Three strictly correlated electrons in a dot of 12 squares

In the continuous plane, the density ρ is constant on unit squares, listed with their lowest corners: A (0,0) 0.3, B (1,0) 0.4, C (2,0) 0.2, D (0,1) 0.1, E (1,1) 0.2, F (2,1) 0.2, G (0,2) 0.4, H (1,2) 0.2, J (2,2) 0.4, K (3,2) 0.2, L (0,3) 0.2, M (1,3) 0.2. Pairs at distance d repel with w = 1/√(d² + 1). V is the least mean repulsion of any plan, a joint distribution of the 3 positions with density ρ.

Bounds on V are rounded outwards (lower ones down, upper ones up), and the constant κ is rounded up. Gaps come from the printed numbers.

With ∫rρ = (4.7, 5.6) and ∫r²ρ = 24.20, the mean d² of a pair is at most (24.20 − 53.45/3) ≈ 6.38, which would need a fixed centre of mass. As w is falling and convex in d², V ≥ 1.104.

A plan on cell centres becomes a continuous one, with the same distances, when all particles slide together across their cells. This one gives V ≤ 1.218:
probability | cells | d² | repulsion, rounded
0.2 | AFM | 5, 10, 5 | 0.408 + 0.302 + 0.408 = 1.118
0.1 | AHK | 5, 13, 4 | 0.408 + 0.267 + 0.447 = 1.122
0.4 | BGJ | 5, 5, 4 | 0.408 + 0.408 + 0.447 = 1.263
0.1 | CDH | 5, 5, 2 | 0.408 + 0.408 + 0.577 = 1.393
0.1 | CEL | 2, 13, 5 | 0.577 + 0.267 + 0.408 = 1.252
0.1 | EKL | 5, 5, 10 | 0.408 + 0.408 + 0.302 = 1.118

For a lower bound, take any plan and round each coordinate up or down at random, independently and without bias, to a mesh of spacing h. That adds a variance of h²/6 on average, so if w″ ≤ κ the repulsion rises by at most κh²/6 for each pair and axis, or κh² in all. Here w″ peaks at d² = 1.5, and κ = 0.203 suffices. Whatever the plan, each cell's weight goes equally to its corners, giving node occupations m. So for any potential u on the nodes, the rounded plan costs at least the mesh bound, Σmu + min(repulsion − Σu), minimized over all their configurations. For h = 1, with an optimal u rounded:
y = 0, x = 0, 1, 2, 3: m = 0.075, 0.175, 0.15, 0.05; u = 0.067, 0.148, 0.153, 0.076
y = 1, x = 0, 1, 2, 3: m = 0.1, 0.25, 0.25, 0.1; u = 0.172, 0.362, 0.387, 0.217
y = 2, x = 0, 1, 2, 3, 4: m = 0.125, 0.225, 0.25, 0.2, 0.05; u = 0.208, 0.442, 0.467, 0.253, 0.04
y = 3, x = 0, 1, 2, 3, 4: m = 0.15, 0.25, 0.2, 0.15, 0.05; u = 0.141, 0.288, 0.308, 0.162, 0.02
y = 4, x = 0, 1, 2: m = 0.05, 0.1, 0.05; u = 0, 0.082, 0.098
Rounded down, Σmu is 0.7717 and the minimum is 0.3602, with particles at (1, 1), (4, 2) and (1, 3).

Finer meshes, with upper bounds from sliding plans across cells of side h (the best of which stands for V in gap/V), give
h | nodes | mesh bound | κh², rounded up | V ≥ | V ≤ | gap/V | time
1 | 21 | 1.131 | 0.203 | 0.928 | 1.218 | 25% | 0.04 s
1/2 | 65 | 1.162 | 0.051 | 1.111 | 1.183 | 6.1% | 0.1 s
1/3 | 133 | 1.167 | 0.023 | 1.144 | 1.177 | 2.8% | 0.3 s
1/4 | 225 | 1.1693 | 0.0127 | 1.1566 | 1.1749 | 1.6% | 1 s
1/6 | 481 | 1.1709 | 0.0057 | 1.1652 | 1.1734 | 0.70% | 12 s

Averages over the finest plan (uncertified):
one electron in | the others' centre | nearest neighbour
A, around (0.5, 0.5) | (1.9, 2.4) | 2.2
B, around (1.5, 0.5) | (1.6, 2.6) | 2.1
C, around (2.5, 0.5) | (1.3, 2.4) | 2.1
D, around (0.5, 1.5) | (2.2, 1.9) | 2.0
E, around (1.5, 1.5) | (1.7, 2.3) | 2.0
F, around (2.5, 1.5) | (0.8, 1.9) | 2.0
G, around (0.5, 2.5) | (2.2, 1.6) | 2.1
H, around (1.5, 2.5) | (1.7, 1.3) | 2.0
J, around (2.5, 2.5) | (1.0, 1.6) | 2.1
K, around (3.5, 2.5) | (1.1, 1.7) | 2.4
L, around (0.5, 3.5) | (1.8, 1.3) | 2.3
M, around (1.5, 3.5) | (1.5, 1.0) | 2.1